Moment hierarchy for the mixed-spin (1/2, 1) Heisenberg model on the maple-leaf lattice with centred hexagons, J = (1, 0.4, 0.2, 0.6)

Spins 1/2 (A sites) and 1 (B sites) sit on the infinite maple-leaf lattice with centred hexagons. Its 2D cell has seven sites (A1 to A6, B), and A5(0,−1) is A5 shifted by (0,−1) cells. Each cell's 21 bonds form four symmetry classes:
class 1, J₁ = 1: A1–A3, A1–A4, A2–A5(0,−1), A2–A6(0,−1), A3–A4, A5–A6 (making triangles)
class 2, J₂ = 0.4: A1–A2, A3–A6, A4–A5(1,0) (making dimers)
class 3, J₃ = 0.2: A1–A5(1,0), A1–A6(0,−1), A2–A3, A2–A4(−1,−1), A3–A5, A4–A6 (making hexagons)
class 4, J₄ = 0.6: A1–B(1,0), A2–B, A3–B, A4–B(1,1), A5–B, A6–B(1,1) (spokes, making six-arm stars)
H = Σ J Sᵢ·Sⱼ counts each bond once, with ħ = 1. Bound the ground-state energy per site, e.

Bounds and proved ranges are rounded outwards (lower ends down, upper ends up), and a tiny safety margin can shift even round values. Gaps and percentages come from the printed numbers.

Let c₁, c₂, c₃, c₄ be the means of ⟨S·S⟩ over each class. Then e = (6/7)c₁ + (6/35)c₂ + (6/35)c₃ + (18/35)c₄. Adding angular momenta shows 6c₄ ≥ −4 on a six-arm star (B, A2, A3, A5, A1(−1,0), A4(−1,−1), A6(−1,−1)), c₁ + c₂ + c₃ ≥ −3/4 on a triangle (A1, A2, A3) and 3c₁ ≥ −3/4 on a triangle (A1, A3, A4). Multiplying by 3/35, 6/35 and 8/35 and summing gives e ≥ −0.6429.

Any state bounds e from above. These repeat a unit along the given cell vectors, perhaps with commuting or disjoint gates on top, so that interval arithmetic can evaluate them on the infinite lattice.
optimized unit | repeated by | e ≤
21 unentangled spins | (1,2) (1,−1) | −0.3562
21 spins with 63 commuting gates exp(−iθSᶻSᶻ), one a bond, in local axes | (1,2) (1,−1) | −0.4670
two 14-site clusters | (2,0) (0,2) | −0.4446
one 12-site and one 9-site cluster joined by four 4-site and one 3-site gate | (1,2) (1,−1) | −0.4766

The matrix ⟨P†Q⟩ over any list of operators is positive semidefinite in every state. A ground state averaged over symmetries keeps its energy, so entries can be equated under translations and 6 point operations, and many vanish or coincide by spin symmetries and time reversal. Optimizing over the remaining entries, or moments, is a semidefinite program, whose dual certificate is verified in interval arithmetic. Lists are centred on A1 and B, with 1 included, and reach is the sum of an operator's sites' distances from the centre, in bonds. For example, with A1, A3, A2 as sites 0 to 2, the matrix's real part, summed over components, includes
P \ Q | S₀ | S₁ | S₂ | iS₀×S₁ | iS₀×S₂
S₀ | 3/4 | c₁ | c₂ | −c₁ | −c₂
S₁ | c₁ | 3/4 | c₃ | c₁ | 0
S₂ | c₂ | c₃ | 3/4 | 0 | c₂
iS₀×S₁ | −c₁ | c₁ | 0 | 3/8 − (1/2)c₁ | (1/2)c₃
iS₀×S₂ | −c₂ | 0 | c₂ | (1/2)c₃ | 3/8 − (1/2)c₂

rung | operators added (how many at each centre) | moments | e ≥ | relative gap to −0.4766 | uncertified c₁, c₂, c₃, c₄ | seconds
1 | Sᵢ to reach 1 (7+7) | 12 | −0.9367 | 97% | −0.38, −0.73, 0.52, −1.13 | <0.1
2 | Sᵢ to reach 2 (19+19) | 40 | −0.9367 | 97% | −0.38, −0.73, 0.52, −1.13 | <0.1
3 | Sᵢ·Sⱼ on bonds to reach 4 (42+42) | 263 | −0.6745 | 42% | −0.25, −0.35, 0.17, −0.84 | 0.1
4 | Sᵢ×Sⱼ on bonds to reach 3 (30+30) | 537 | −0.5609 | 18% | −0.25, −0.31, 0.16, −0.62 | 0.2
5 | rank-2 SᵢSⱼ on bonds to reach 3 (30+30) | 537 | −0.5608 | 18% | −0.25, −0.31, 0.16, −0.62 | 0.2
6 | products of spins two steps apart to reach 2 (63+63) | 1352 | −0.5433 | 14% | −0.23, −0.33, 0.15, −0.61 | 1
7 | three-spin products to reach 2 (60+60) | 1368 | −0.5306 | 11% | −0.22, −0.32, 0.16, −0.60 | 2
8 | Sᵢ to reach 3 (37+37); Sᵢ·Sⱼ on bonds to reach 6 (90+90); three-spin products to reach 3 (156+156) | 4272 | −0.5224 | 9.6% | −0.22, −0.30, 0.16, −0.60 | 31
Rank 2 is the symmetric traceless part of the tensor product, and pairs two steps apart get all three products. Three-spin products live on connected triples, as Sᵢ(Sⱼ·Sₖ) and Sᵢ·(Sⱼ×Sₖ). The levels of a six-arm star require 6c₄ ≥ −4, but rungs 1, 2 and 3 have −6.78, −6.78 and −5.04. Rung 4 has −3.72.

Starting from rung 7's −0.5306, each group of operators is either dropped or extended by one shell, and the extensions' gains were used to choose rung 8:
operators | e ≥ if dropped | next reach (how many) | moments | e ≥ if extended
Sᵢ | −0.5430 | 3 (37+37) | 1811 | −0.5297
Sᵢ·Sⱼ on bonds | −0.5315 | 5 (72+72) | 1832 | −0.5294
Sᵢ×Sⱼ on bonds | −0.5498 | 4 (42+42) | 1746 | −0.5302
rank-2 SᵢSⱼ on bonds | −0.5306 | 4 (42+42) | 1746 | −0.5306
products of spins two steps apart | −0.5356 | 3 (135+135) | 2565 | −0.5291
three-spin products | −0.5433 | 3 (156+156) | 2649 | −0.5233
Dropping Sᵢ×Sⱼ on bonds costs most, 0.0192 or 36% of that rung's gap. Of the extensions that were run, that of three-spin products gains most, 0.0073 or 14% of that rung's gap. Adding Sᵢ·Sⱼ on bonds gained 0.2622 at first, but only 0.0009 of that is lost by dropping them now.

Rung 8 raises the −0.6429 worked out above to −0.5224, with a separate certificate that isn't printed. So −0.5224 ≤ e ≤ −0.4766, which is 0.1204 to 0.1662 below the unentangled state's −0.3562. Diagonalizing 14 sites with periods (1,2) (1,0) gives an uncertified −0.4826. Minimizing and maximizing a mean under rung 7 and e ≤ −0.4766 bounds it too.
symmetry-averaged mean | rung 8, uncertified | best trial state | proved range
c₁ | −0.221 | −0.207 | −0.251 to −0.126
c₂ | −0.305 | −0.219 | −0.527 to 0.056
c₃ | 0.160 | 0.165 | not run
c₄ | −0.599 | −0.565 | −0.667 to −0.416
S·S on A1–A6 (2 steps) | 0.038 | not run | −0.299 to 0.222
S·S on A1–B (2 steps) | 0.319 | not run | −0.088 to 0.473
S·S on A1–A1(1,0) (3 steps) | −0.141 | not run | ≥ −0.483
S·S on A1–A1(0,1) (3 steps) | −0.118 | not run | not run
S·S on A1–A2(−1,0) (4 steps) | 0.101 | not run | not run

At other values of J₃, rung 7 and a state with commuting gates, its repeating unit and angles chosen afresh for each row, give these bounds, beside the rung's uncertified means:
J₃ | e ≥ | e ≤ | relative gap | c₁ | c₂ | c₃ | c₄ | S·S on A1–A6
−0.4 | −0.6344 | −0.5727 | 11% | −0.21 | −0.26 | 0.22 | −0.64 | −0.06
−0.2 | −0.5968 | −0.5353 | 11% | −0.22 | −0.27 | 0.21 | −0.64 | −0.04
0 | −0.5614 | −0.4996 | 12% | −0.22 | −0.30 | 0.20 | −0.63 | −0.01
0.4 | −0.5119 | −0.4415 | 16% | −0.23 | −0.29 | 0.05 | −0.55 | 0.11
0.6 | −0.5159 | −0.4340 | 19% | −0.23 | −0.18 | −0.09 | −0.47 | 0.15
1 | −0.5845 | −0.4878 | 20% | −0.20 | −0.02 | −0.29 | −0.32 | 0.14